Thermal correlation of the spin-½ XYZ model on the pyrochlore lattice at T = 25

The infinite pyrochlore lattice has sites A, B, C and D in each cell (x,y,z). The bonds are A–B, A–B(−1,0,0), A–C, A–C(0,−1,0), A–D, A–D(0,0,−1), B–C, B–C(1,−1,0), B–D, B–D(1,0,−1), C–D, C–D(0,1,−1) and their translates, where a bare letter means cell 0. Each site has Pauli matrices X, Y, Z, and H is the sum of XᵢXⱼ + 2 YᵢYⱼ + 3 ZᵢZⱼ over bonds. Bound ⟨Z₁Z₂⟩, where spin 1 is on A and spin 2 is on B, in any equilibrium state at temperature T = 25 that has all of H's symmetries.

Bounds are rounded outwards (lower ones down, upper ones up), unless marked "about". Gaps come from the printed numbers.

In equilibrium no local operator a can lower the free energy, which gives the energy–entropy balance ⟨a†[H,a]⟩/T ≥ ⟨a†a⟩ ln(⟨a†a⟩/⟨aa†⟩). The right side is convex, and so at least its tangent (1 + t)⟨a†a⟩ − c⟨aa†⟩ whenever c ≥ eᵗ.

Number the nearby sites 3 = B(−1,0,0), 4 = C, 5 = C(0,−1,0), 6 = D, 7 = D(0,0,−1), 8 = A(1,0,0), 9 = C(1,−1,0), 10 = D(1,0,−1). Then [H, X₁] = −4iZ₁Y₂ + 6iY₁Z₂ − 4iZ₁Y₃ + 6iY₁Z₃ − 4iZ₁Y₄ + 6iY₁Z₄ − 4iZ₁Y₅ + 6iY₁Z₅ − 4iZ₁Y₆ + 6iY₁Z₆ − 4iZ₁Y₇ + 6iY₁Z₇ and [H, Z₁] = −2iY₁X₂ + 4iX₁Y₂ − 2iY₁X₃ + 4iX₁Y₃ − 2iY₁X₄ + 4iX₁Y₄ − 2iY₁X₅ + 4iX₁Y₅ − 2iY₁X₆ + 4iX₁Y₆ − 2iY₁X₇ + 4iX₁Y₇, and so on. Symmetry, with complex conjugation, reduces the averages needed below to m₁ = ⟨Z₁Z₂⟩, m₂ = ⟨X₁X₂⟩, m₃ = ⟨Y₁Y₂⟩, m₄ = ⟨Z₂Z₃⟩, m₅ = ⟨Z₂Z₅⟩, m₆ = ⟨X₂X₃⟩, m₇ = ⟨X₂X₅⟩, m₈ = ⟨Y₂Y₃⟩ and m₉ = ⟨Y₂Y₅⟩. Each inequality is scaled to whole numbers.

For a lower bound:
The positive operator (1 + Z₂Z₄)(1 + Z₁Z₄) gives 1 + 3m₁ ≥ 0.
So m₁ ≥ −1/3.

For an upper bound:
a = X₁X₂ + Y₁Y₂ has ⟨a†a⟩ = 2 − 2m₁, ⟨aa†⟩ = 2 − 2m₁ and ⟨a†[H,a]⟩ = −72m₁ − 20m₂ − 40m₃ + 24m₄ + 48m₅, and with t = 0, c = 1 gives −18m₁ − 5m₂ − 10m₃ + 6m₄ + 12m₅ ≥ 0.
a = −iY₂ − X₁Z₂ + iY₁ has ⟨a†a⟩ = 3 + 2m₁ + 2m₂ − 2m₃, ⟨aa†⟩ = 3 − 2m₁ − 2m₂ − 2m₃ and ⟨a†[H,a]⟩ = −16 − 136m₁ − 56m₂ − 24m₃ − 12m₄ − 24m₅ − 4m₆ − 8m₇, and with t = 0, c = 1 gives −4 − 59m₁ − 39m₂ − 6m₃ − 3m₄ − 6m₅ − m₆ − 2m₇ ≥ 0.
a = −iY₂ + X₁Z₂ − iY₁ + Z₁X₂ has ⟨a†a⟩ = 4 + 4m₁ − 4m₂ + 4m₃, ⟨aa†⟩ = 4 − 4m₁ + 4m₂ + 4m₃ and ⟨a†[H,a]⟩ = −16 − 184m₁ − 8m₂ − 128m₃ − 24m₄ − 48m₅ + 8m₆ + 16m₇ − 16m₈ − 32m₉, and with t = −1/8, c = 23/26 gives −391 − 9359m₁ + 4367m₂ − 3303m₃ − 624m₄ − 1248m₅ + 208m₆ + 416m₇ − 416m₈ − 832m₉ ≥ 0.
a = X₂ + X₁ − iY₁Z₂ − iZ₁Y₂ has ⟨a†a⟩ = 4 + 4m₁ + 4m₂ − 4m₃, ⟨aa†⟩ = 4 − 4m₁ + 4m₂ + 4m₃ and ⟨a†[H,a]⟩ = −8 − 176m₁ − 64m₂ − 40m₃ − 24m₄ − 48m₅ − 8m₆ − 16m₇ + 16m₈ + 32m₉, and with t = 1/4, c = 9/7 gives −31 − 3007m₁ − 423m₂ + 1495m₃ − 168m₄ − 336m₅ − 56m₆ − 112m₇ + 112m₈ + 224m₉ ≥ 0.
Added with weights 229, 39, 1, 4, these make −671 − 27810m₁ + 9m₂ + 153m₃ − 39m₄ − 78m₅ − 55m₆ − 110m₇ + 32m₈ + 64m₉ ≥ 0. As no m exceeds 1 in size, m₁ ≤ −131/27810, about −0.005.

Imposing this for every a on k connected sites, at 12 equally spaced t up to ±0.6875, with stationarity and positive density matrices on k + 1 sites, is a semidefinite program. Gaps are relative to the size of a 14-site cluster's uncertified −0.095.
k | shapes of k sites | unknown averages | m₁ ≥ | m₁ ≤ | gap | time
1 | 1 | 3 | −1.000 | 0.183 | 1245% | 0.1 s
2 | 1 | 9 | −0.334 | −0.028 | 322% | 0.2 s
3 | 3 | 129 | −0.197 | −0.046 | 159% | 8 s

At k = 3, the range is [−0.334, 1.000] without the balance inequalities, [−0.334, −0.045] with only the negative t, [−0.197, −0.045] with only the positive t, and [−0.211, −0.045] with four t up to ±0.5625. Leaving out stationarity changes neither end by as much as 0.001. At other temperatures, with the t spaced to suit, it is [−0.034, −0.023] at T = 100, [−0.078, −0.036] at T = 50, [−0.334, −0.039] at T = 25/2 and [−0.334, −0.020] at T = 25/4.